Consistent marginals for the compass chain in a field

Each cell n ∈ ℤ has two spins ½, with Pauli matrices (Xₙ, Yₙ, Zₙ) and (X′ₙ, Y′ₙ, Z′ₙ), and

H = Σₙ [−XₙX′ₙ − 0.5 Z′ₙZₙ₊₁ − 0.25 (Zₙ + Z′ₙ)].

Bound the ground-state energy per cell, e, by requiring a cluster's density matrix to look translation invariant.

Gaps and percentages come from the printed, rounded numbers, unless stated otherwise.

On the consecutive sites 1, 1′, 2, 2′, 3 (written 1…3), sharing each term equally among its copies gives

K = −(1/2) (X₁X′₁ + X₂X′₂) − (1/4) (Z′₁Z₂ + Z′₂Z₃) − (1/12) (Z₁ + Z₂ + Z₃) − (1/8) (Z′₁ + Z′₂),

whose translates add up to H. The sectors of K begin at −1.40272 for even parity of the number of steps down from all spins up and −1.318 for odd. The lowest is a root of 432λ⁴ + 144λ³ − 687λ² − 34λ + 29. So e ≥ −1.4028 (bounds are verified and rounded outwards). Averaged over translations, the true state has the same reduced density matrix (marginal) on sites 1, 1′, 2 and on 2, 2′, 3, and minimizing ⟨K⟩ under that condition raises the bound to −1.3288. To see what matters, each row below requires one more operator to have the same mean on all its copies in the cluster. Each was picked for its gain and simplicity, from up to 13 tried at that step.

operator | copies' means in the previous optimal density matrix | e ≥ | part of the full gain so far | lost if only this row is dropped (from unrounded values)
Zₙ | 0.61, 0.76, 1.00 | −1.3484 | 74% | 44%
Z′ₙZₙ₊₁ | 0.60, 0.75 | −1.3319 | 96% | 6%
YₙY′ₙ | −0.646, −0.605 | −1.3307 | 97% | 2%
XₙX′ₙ | 0.646, 0.638 | −1.3301 | 98% | 0.8%

The multipliers of these conditions add terms that cancel between translates. Rounded, they give the certificate

K′ = −0.4 X₁X′₁ − 0.6 X₂X′₂ − 0.32 Z′₁Z₂ − 0.18 Z′₂Z₃ − 0.08 Z₁ − 0.29 Z₂ + 0.12 Z₃ − 0.125 Z′₁ − 0.125 Z′₂ − 0.04 Y₁Y′₁ + 0.04 Y₂Y′₂.

The sectors of K′ begin at −1.3324 for even parity and −1.325 for odd. So e ≥ −1.3324. The last row's −1.3301 uses the multipliers before rounding, and the full −1.3288 uses all the conditions, in separate certificates.

Matrix-product states of bond dimension χ give e ≤ −1.32753 (χ = 2) and −1.32757 (χ = 4 to 32). The best product state found has −1.12500, so the correlation energy is about 0.20257. The table's three lower bounds impose no condition, equal means for the terms of H, and equal marginals. The gap from the third to −1.32757 is given relative to the correlation energy.

best cluster tried of each length | states | no condition | terms of H | marginals | gap | time
1, 1′, 2 | 8 | −1.454 | −1.370 | −1.370 | 21% | 0.3 s
1…2′ | 16 | −1.341 | −1.341 | −1.341 | 6.6% | 0.02 s
1…3 | 32 | −1.4028 | −1.3288 | −1.3288 | 0.61% | 0.03 s
1…3′ | 64 | −1.338 | −1.3288 | −1.3288 | 0.61% | 0.04 s
1…4 | 128 | −1.380 | −1.32772 | −1.32772 | 0.074% | 0.1 s
1…4′ | 256 | −1.3368 | −1.32772 | −1.32772 | 0.074% | 0.9 s

Hence −1.32772 ≤ e ≤ −1.32757. The lower bound comes from the marginals on sites 1…4, by a separate certificate that is not printed. On sites 1…4′, operators outside H add nothing to the digits of −1.32772.

uncertified mean | optimum on 5 spins | on 8 | trial state
XₙX′ₙ | 0.637 | 0.634 | 0.633
Z′ₙZₙ₊₁ | 0.625 | 0.623 | 0.623
Zₙ | 0.759 | 0.764 | 0.765
Z′ₙ | 0.759 | 0.764 | 0.765
YₙY′ₙ | −0.637 | −0.634 | −0.633

The optimum has entropy 0.53 bits on sites 1…3 but 0.55 on 1, 1′, 2, a drop that no translation-invariant state can have. On 1…4′ the drop is 0.033 bits.

With coefficient g on O = Zₙ + Z′ₙ, equal marginals within sites 1…4 and freshly optimized trial states with χ ≤ 16 give:

g | e ≥ | e ≤ | product state | gap | ⟨O⟩ at the optimum | in the trial state
−0.125 | −1.1547 | −1.1536 | −1.0313 | 0.90% | 1.178 | 1.195
−0.25 | −1.32772 | −1.32757 | −1.12500 | 0.074% | 1.529 | 1.531
−0.375 | −1.529026 | −1.529000 | −1.281250 | 0.010% | 1.676 | 1.676
−0.5 | −1.744026 | −1.744019 | −1.500000 | 0.0029% | 1.758 | 1.758
−0.75 | −2.195895 | −2.195893 | −2.000000 | 0.0010% | 1.847 | 1.847